A ground-state bootstrap for a spin-½ chain with XYY, YYX, YZY and ZXZ terms

Each site n ∈ ℤ has a spin ½, with Pauli matrices Xₙ, Yₙ, Zₙ, and

H = Σₙ [−XₙYₙ₊₁Yₙ₊₂ − YₙYₙ₊₁Xₙ₊₂ + YₙZₙ₊₁Yₙ₊₂ + ZₙXₙ₊₁Zₙ₊₂].

Without a trial state, bound ⟨ZₙXₙ₊₁⟩ and the energy per site, e, in every translation-invariant ground state.

Bounds are rounded outwards (lower ones down, upper ones up). Widths and percentages come from the printed bounds.

A ground state is stationary and no local operator A can lower its energy, so ⟨[H, A]⟩ = 0 and ⟨A†[H, A]⟩ ≥ 0. Here

[H, Xₙ] = 2i(Xₙ₋₂Yₙ₋₁Zₙ − Yₙ₋₂Zₙ₋₁Zₙ + Zₙ₋₂Xₙ₋₁Yₙ + Xₙ₋₁ZₙYₙ₊₁ + Yₙ₋₁YₙYₙ₊₁ + Yₙ₋₁ZₙXₙ₊₁ + YₙXₙ₊₁Zₙ₊₂ + ZₙYₙ₊₁Xₙ₊₂ − ZₙZₙ₊₁Yₙ₊₂),
[H, Yₙ] = 2i(−Yₙ₋₂Yₙ₋₁Zₙ − Zₙ₋₂Xₙ₋₁Xₙ − Yₙ₋₁XₙYₙ₊₁ + Zₙ₋₁ZₙZₙ₊₁ − XₙXₙ₊₁Zₙ₊₂ − ZₙYₙ₊₁Yₙ₊₂),
[H, Zₙ] = 2i(−Xₙ₋₂Yₙ₋₁Xₙ + Yₙ₋₂Yₙ₋₁Yₙ + Yₙ₋₂Zₙ₋₁Xₙ − Xₙ₋₁XₙYₙ₊₁ − Yₙ₋₁XₙXₙ₊₁ − Zₙ₋₁YₙZₙ₊₁ − XₙYₙ₊₁Xₙ₊₂ + XₙZₙ₊₁Yₙ₊₂ + YₙYₙ₊₁Yₙ₊₂).

A semidefinite program over locally translation-invariant density matrices on four spins gives only ⟨ZₙXₙ₊₁⟩ ≥ −0.708. Each line adds one equation, or the real part of one inequality, rescaled and with its strings translated to the origin. It was picked for its gain and brevity, from up to 12 violated ones tried at that step. Its value at the previous optimum and the program's new bound follow.
- A = X₁ + X₁X₂: ⟨2Y₁Y₂ − 2Z₁Z₃ + 4X₁Y₂Y₃ + 4Y₁Y₂X₃ − 5Y₁Z₂Y₃ − 6Z₁X₂Z₃ + 2X₁Y₂Y₃X₄ − 2Y₁Z₂Y₃X₄ − 2Z₁X₂Z₃X₄⟩ ≥ 0 (was −2.00), and now ⟨ZₙXₙ₊₁⟩ ≥ −0.686.
- A = Y₁X₂: ⟨Y₁Y₂ + Z₁X₂ + Y₁Y₂X₃Z₄ − Y₁Y₂Z₃X₄ + Y₁Z₂Y₃X₄ − Y₁Z₂Z₃Y₄ − Z₁X₂X₃X₄⟩ = 0 (was −1.61), and now ⟨ZₙXₙ₊₁⟩ ≥ −0.683.
- A = X₁ + iY₁: ⟨2X₁Z₂ + 2Z₁X₂ + 2Y₁Y₃ + 3X₁Y₂Y₃ + 3Y₁Y₂X₃ − 4Y₁Z₂Y₃ − 5Z₁X₂Z₃⟩ ≥ 0 (was −1.03), and now ⟨ZₙXₙ₊₁⟩ ≥ −0.668.
- A = Z₁Y₂: ⟨X₁X₂ − Z₁Z₂ + X₁X₃ − Y₁Y₃ + X₁Y₂X₃Y₄ − Y₁Y₂Y₃Y₄ − Y₁Z₂X₃Y₄ + Z₁X₂X₃Z₄ + Z₁Z₂Y₃Y₄⟩ = 0 (was 0.48), and now ⟨ZₙXₙ₊₁⟩ ≥ −0.659.

Starting afresh from ⟨ZₙXₙ₊₁⟩ ≤ 0.708:
- A = X₁ + X₁X₂: ⟨2Y₁Y₂ − 2Z₁Z₃ + 4X₁Y₂Y₃ + 4Y₁Y₂X₃ − 5Y₁Z₂Y₃ − 6Z₁X₂Z₃ + 2X₁Y₂Y₃X₄ − 2Y₁Z₂Y₃X₄ − 2Z₁X₂Z₃X₄⟩ ≥ 0 (was −2.00), and now ⟨ZₙXₙ₊₁⟩ ≤ 0.701.
- A = Y₁X₂: ⟨Y₁Y₂ + Z₁X₂ + Y₁Y₂X₃Z₄ − Y₁Y₂Z₃X₄ + Y₁Z₂Y₃X₄ − Y₁Z₂Z₃Y₄ − Z₁X₂X₃X₄⟩ = 0 (was 0.85), and now ⟨ZₙXₙ₊₁⟩ ≤ 0.699.
- A = Y₁Z₂: ⟨X₁X₂ − Z₁Z₂ + X₁X₃ − Y₁Y₃ + Y₁X₂Y₃X₄ − Y₁X₂Z₃Y₄ − Y₁Y₂Y₃Y₄ + Y₁Y₂Z₃Z₄ + Z₁X₂X₃Z₄⟩ = 0 (was 1.39), and now ⟨ZₙXₙ₊₁⟩ ≤ 0.673.
- A = Y₁ + Y₁X₂: ⟨2Z₁Z₃ − 2X₁Y₂Y₃ − 4Y₁Y₂X₃ + 3Y₁Z₂Y₃ + 6Z₁X₂Z₃ − 2Y₁Y₂X₃X₄ + 2Z₁X₂Z₃X₄⟩ ≤ 0 (was 1.19), and now ⟨ZₙXₙ₊₁⟩ ≤ 0.667.

Starting afresh from e ≤ 1.863:
- A = 3X₁Y₂ − Y₁Z₂: ⟨6X₁X₂Z₃ + 29X₁Y₂Y₃ + 6X₁Z₂X₃ + 13Y₁Y₂X₃ − 19Y₁Z₂Y₃ − 29Z₁X₂Z₃ − 6Z₁Y₂Y₃ − 6Z₁X₂X₄ + 6Z₁Y₃Y₄⟩ ≥ 0 (was −48.08), and now e ≤ 0.794.
- A = 3X₁ + iY₁X₂: ⟨6Z₁ − 6X₁X₂Z₃ + 13X₁Y₂Y₃ − 6X₁Z₂X₃ + 21Y₁Y₂X₃ − 29Y₁Z₂Y₃ − 21Z₁X₂Z₃ + 6Z₁X₂X₄⟩ ≥ 0 (was −31.22), and now e ≤ 0.334.
- A = X₁Y₂ + 3Y₁Z₂: ⟨6X₁X₂Z₃ − 21X₁Y₂Y₃ + 6X₁Z₂X₃ − 37Y₁Y₂X₃ + 11Y₁Z₂Y₃ + 21Z₁X₂Z₃ − 6Z₁Y₂Y₃ − 6Z₁X₂X₄ + 6Z₁Y₃Y₄⟩ ≤ 0 (was 22.25), and now e ≤ 0.167.

The state may be averaged over complex conjugation and over the Pauli strings that commute with H, which settles many equations. With the remaining ones that fit the window (for single strings A within it), and the inequalities of all A on k adjacent spins, the bounds are as follows. Widths are those of e, relative to the estimate |e| ≈ 1.52557 from the trial state below.

spins | k | equations | ⟨ZₙXₙ₊₁⟩ | e | width / |e| | time
3 | 1 | 1 | −0.705 to 0.708 | −2.524 to 0.001 | 166% | 0.04 s
4 | 2 | 5 | −0.606 to 0.643 | −1.855 to 0.001 | 122% | 0.08 s
5 | 3 | 22 | −0.444 to 0.522 | −1.770 to −0.672 | 72% | 1 s
6 | 3 | 92 | −0.398 to 0.472 | −1.645 to −0.676 | 64% | 24 s

A matrix-product state of bond dimension 32 has ⟨ZₙXₙ₊₁⟩ = 0.3572 and proves e ≤ −1.52557. On five spins:

conditions | ⟨ZₙXₙ₊₁⟩
equations only | −0.638 to 0.629
equations, k = 1 | −0.616 to 0.625
equations, k = 2 | −0.573 to 0.594
equations, k = 3 | −0.444 to 0.522
e ≤ −1.52557 only | −0.180 to 0.545
equations, k = 3, e ≤ −1.52557 | −0.035 to 0.475

The interval from commutators, of width 0.966, is 1.3 times wider than the one from the trial energy, of width 0.725. On five spins positivity alone gives e ≥ −1.770, and commutators add nothing to these digits. Without a trial state, the best bounds are −0.398 ≤ ⟨ZₙXₙ₊₁⟩ ≤ 0.472 and −1.645 ≤ e ≤ −0.676. They come from the first table's row for six spins. The programs' certificates are not printed.